Certified bond orders and spin correlations of p-xylylene in the Hubbard model

The molecule is C₈H₈, with the SMILES C=C1C=CC(=C)C=C1. Its eight carbons, numbered in that order, have one π orbital each, and the eight bonds are 1–2–3–4–5–6, 7–8, 2–8 and 5–7. The Hamiltonian is H = −t Σ hᵢⱼ + U Σ nᵢ↑nᵢ↓, where hᵢⱼ = Σσ (c†ᵢσ cⱼσ + h.c.) hops along a bond. Here t = 1 and U = 2, so energies are in units of t.

Consider the lowest state of this finite lattice model with eight π electrons and total spin S = Sᶻ = 0, or the equal mixture if there are several. We bound its expectation values of nine local operators X, such as h₃₄, n₁↑n₁↓ and S₃·S₄. A bond's order is ⟨hᵢⱼ⟩/2.

Bounds are rounded outwards (lower ones down, upper ones up). Ratios and percentages come from the printed numbers.

The Hückel levels are ±2.170, ±1.481, ±1 and ±0.311, so eight free electrons close a shell below a gap of 0.622. Atom by atom, the frontier orbitals are (0.58, 0.18, −0.26, −0.26, 0.18, 0.58, −0.26, −0.26) at −0.311 and (0.58, −0.18, −0.26, 0.26, 0.18, −0.58, 0.26, −0.26) at 0.311. A Lanczos vector of spin 0 over 4900 determinants shows that the lowest singlet has ⟨H⟩ ≤ −6.6313, against −6.0983 for the best determinant found, a correlation energy of 0.5330. So that singlet's ⟨X⟩ lies between the least and greatest values over all moments that obey its ceiling on ⟨H⟩, make ⟨A†B⟩ a positive semidefinite matrix, and have ⟨A†Z⟩ = 0 for Z = Σnᵢ − 8 and the total Sᶻ and S⁺. They are also invariant under spin rotations, particle–hole conjugation and the four permutations of the atoms that preserve H. A and B run over 1, cᵢσ, nᵢ, nᵢ↑nᵢ↓, cᵢ↑cᵢ↓ and the spins Sᵢ and the families below, together with adjoints, spin-rotated images and i ↔ j.

level | added | moments | ⟨H⟩ ≥ | room under the ceiling | room/correlation energy | seconds for all X
1 | nᵢ↓cᵢ↑ on the 8 atoms | 68 | −6.9944 | 0.3631 | 68% | 1.8
2 | Sᶻᵢcⱼ↑ + S⁻ᵢcⱼ↓ on the 8 bonds; Sᶻᵢcₖ↑ + S⁻ᵢcₖ↓ on the 10 pairs i, k two bonds apart | 197 | −6.7020 | 0.0707 | 13% | 3.7
3 | c†ᵢσ cⱼσ′ and cᵢσ cⱼσ′ on the 8 bonds; c†ⱼ↓cᵢ↑cᵢ↓ on the 8 bonds; nᵢcⱼ↑ on the 8 bonds; the spin-½ parts of c†cc, one factor per atom, on the 10 connected triples | 869 | −6.6522 | 0.0209 | 3.9% | 52
4 | stationarity conditions, ⟨[H, A†B]⟩ = 0, true of any eigenstate, for A and B of the form cᵢ↑ or nᵢ↓cᵢ↑ | 869 | −6.6516 | 0.0203 | 3.8% | 50

Each end of each interval on ⟨X⟩ has its own verified certificate.

X | free electrons | level 1 | level 2 | level 3 | level 4 | symmetry-averaged trial state
h₁₂ | 1.517 | [0.66, 1.73] | [1.02, 1.56] | [1.178, 1.472] | [1.250, 1.418] | 1.353
h₂₃ | 0.905 | [0.57, 1.25] | [0.73, 1.08] | [0.801, 0.995] | [0.849, 0.947] | 0.892
h₃₄ | 1.635 | [0.87, 1.76] | [1.28, 1.65] | [1.379, 1.582] | [1.432, 1.533] | 1.494
h₃₄ − h₂₃ | 0.730 | [−0.26, 1.13] | [0.25, 0.89] | [0.407, 0.763] | [0.494, 0.678] | 0.602
n₁↑n₁↓ | 0.250 | [0.01, 0.22] | [0.073, 0.171] | [0.0963, 0.1509] | [0.1101, 0.1385] | 0.1271
n₂↑n₂↓ | 0.250 | [0.093, 0.283] | [0.148, 0.221] | [0.1659, 0.2063] | [0.1824, 0.1938] | 0.1887
S₁·S₃ | 0.000 | [−0.66, 0.66] | [−0.037, 0.104] | [0.020, 0.085] | [0.021, 0.083] | 0.055
S₂·S₃ | −0.077 | [−0.61, 0.61] | [−0.197, −0.067] | [−0.163, −0.094] | [−0.152, −0.102] | −0.122
S₃·S₄ | −0.251 | [−0.65, 0.65] | [−0.442, −0.253] | [−0.401, −0.309] | [−0.375, −0.331] | −0.355

Level 1 proves that the interaction lowers ⟨n₁↑n₁↓⟩. Level 2 proves that bond 3–4 has a higher order than 2–3, that the interaction lowers ⟨S₃·S₄⟩ and that the interaction lowers ⟨n₂↑n₂↓⟩. Level 3 proves that the spins on atoms 1 and 3 are ferromagnetically correlated. Subtracting level 4's intervals of h₃₄ and h₂₃ would give [0.485, 0.684], 1.08 times as wide as bounding the difference itself. Stationarity narrows the intervals by 5% for S₁·S₃ up to 72% for n₂↑n₂↓.

A worse trial state raises the ceiling. At level 3 the interval for h₂₃ then grows like this:

ceiling raised by | room | interval | width/√room
0 | 0.0209 | [0.801, 0.995] | 1.3
0.02 | 0.0409 | [0.761, 1.031] | 1.3
0.06 | 0.0809 | [0.703, 1.081] | 1.3
0.3 | 0.3209 | [0.503, 1.232] | 1.3

From the first row to the third, the width goes as the room to the power 0.49, near the ½ expected if the least energy at fixed ⟨X⟩ is quadratic in ⟨X⟩.